A bound from hypervirial identities for a cubic potential in five dimensions

(a) A particle in five dimensions has H = −∇² + V with V = r³ + r² − r (ħ²/2m = 1). E₀ is its lowest energy. Bound E₀ from below using only the relations between the moments of an eigenstate.
(b) E₀ is its lowest energy with angular momentum ℓ = 1. The rest is as in (a).
(c) E₀ is its lowest energy with angular momentum ℓ = 3. The rest is as in (a).

Bounds are rounded outwards (lower ones down, upper ones up). Gaps and percentages come from the rounded numbers as printed.

(a) The ground state has no node, so work among radial states. Here ∇²ψ = ψ″ + 4ψ′/r, with weight r⁴.

In an eigenstate the commutator of H with rⁿ⁺¹ d/dr averages to zero. Eliminating ψ′² by the equation of motion leaves E⟨rⁿ⟩ = ⟨rⁿV + rⁿ⁺¹V′/(2n + 2)⟩ − (n(n − 3)(n + 3)/(4(n + 1)))⟨rⁿ⁻²⟩. A combination of these reads E⟨w⟩ = ⟨wU⟩, and if its weight w(r) is positive then E ≥ inf U.

Here
  n = 1: E⟨r⟩ = ⟨7r⁴/4 + 3r³/2 − 5r²/4 + 1/r⟩
The weight w = r gives wU = 7r⁴/4 + 3r³/2 − 5r²/4 + 1/r, and
  r²(U − 2) = 7r⁵/4 + 3r⁴/2 − 5r³/4 − 2r² + 1 = (r − 3/4)²(7r³/4 + 33r²/8 + 253r/64 + 103/64) + 195r/1024 + 97/1024 ≥ 0
so E₀ ≥ 2.

Upper bound. The mean energy of any trial state is at least E₀. The state ψ = e^(−a²r²/2) has ⟨rⁿ⁺²⟩/⟨rⁿ⟩ = (n + 5)/(2a²) and ⟨r⟩ = 8/(3√π·a), and kinetic energy 5a²/2. So ⟨H⟩ = 5a²/2 + 8/(√π·a³) + 5/(2a²) − 8/(3√π·a), which has a minimum near a = 1.28, and a = 4/3 gives E₀ ≤ 40/9 + 27/(8√π) + 45/32 − 2/√π < 6.63.

So 2.00 ≤ E₀ ≤ 6.63, a gap of 68% of the zero-point energy (6.77). Numerically (uncertified) E₀ ≈ 6.584. On the same scale the lower bound misses it by 68%, and the upper by 0.68%.

(b) Writing ψ = rYf(r), with Y a spherical harmonic, makes f a radial function in 7 dimensions, with ∇²f = f″ + 6f′/r and weight r⁶.

Eliminating f′² by the equation of motion leaves E⟨rⁿ⟩ = ⟨rⁿV + rⁿ⁺¹V′/(2n + 2)⟩ − (n(n − 5)(n + 5)/(4(n + 1)))⟨rⁿ⁻²⟩.

Here
  n = 1: E⟨r⟩ = ⟨7r⁴/4 + 3r³/2 − 5r²/4 + 3/r⟩
The weight w = r gives wU = 7r⁴/4 + 3r³/2 − 5r²/4 + 3/r, and
  r²(U − 39/8) = 7r⁵/4 + 3r⁴/2 − 5r³/4 − 39r²/8 + 3 = (r − 1)²(7r³/4 + 5r² + 7r + 1) + (25/8)(r − 4/5)² ≥ 0
so E₀ ≥ 39/8 = 4.875.

Upper bound. The state f = e^(−a²r²/2) has ⟨rⁿ⁺²⟩/⟨rⁿ⟩ = (n + 7)/(2a²) and ⟨r⟩ = 16/(5√π·a), and kinetic energy 7a²/2. So ⟨H⟩ = 7a²/2 + 64/(5√π·a³) + 7/(2a²) − 16/(5√π·a), which has a minimum near a = 1.32, and a = 4/3 gives E₀ ≤ 56/9 + 27/(5√π) + 63/32 − 12/(5√π) = 2359/288 + 3/√π < 9.884.

So 4.875 ≤ E₀ ≤ 9.884, a gap of 50% of the height above the bottom of the well (10.0). Numerically (uncertified) E₀ ≈ 9.8638. On the same scale the lower bound misses it by 50%, and the upper by 0.20%.

(c) Writing ψ = r³Yf(r), with Y a spherical harmonic, makes f a radial function in 11 dimensions, with ∇²f = f″ + 10f′/r and weight r¹⁰.

Eliminating f′² by the equation of motion leaves E⟨rⁿ⟩ = ⟨rⁿV + rⁿ⁺¹V′/(2n + 2)⟩ − (n(n − 9)(n + 9)/(4(n + 1)))⟨rⁿ⁻²⟩.

Here
  n = 1: E⟨r⟩ = ⟨7r⁴/4 + 3r³/2 − 5r²/4 + 10/r⟩
The weight w = r gives wU = 7r⁴/4 + 3r³/2 − 5r²/4 + 10/r, and
  r²(U − 10) = 7r⁵/4 + 3r⁴/2 − 5r³/4 − 10r² + 10 = (r − 5/4)²(7r³/4 + 47r²/8 + 256r/25 + 32/5) + 741r³/1600 + 13r²/640 ≥ 0
so E₀ ≥ 10.

Upper bound. The state f = e^(−a²r²/2) has ⟨rⁿ⁺²⟩/⟨rⁿ⟩ = (n + 11)/(2a²) and ⟨r⟩ = 256/(63√π·a), and kinetic energy 11a²/2. So ⟨H⟩ = 11a²/2 + 512/(21√π·a³) + 11/(2a²) − 256/(63√π·a), which has a minimum near a = 1.36, and a = 4/3 gives E₀ ≤ 88/9 + 72/(7√π) + 99/32 − 64/(21√π) < 16.956.

So 10.000 ≤ E₀ ≤ 16.956, a gap of 41% of the height above the bottom of the well (17.1). Numerically (uncertified) E₀ ≈ 16.9114. On the same scale the lower bound misses it by 40%, and the upper by 0.26%.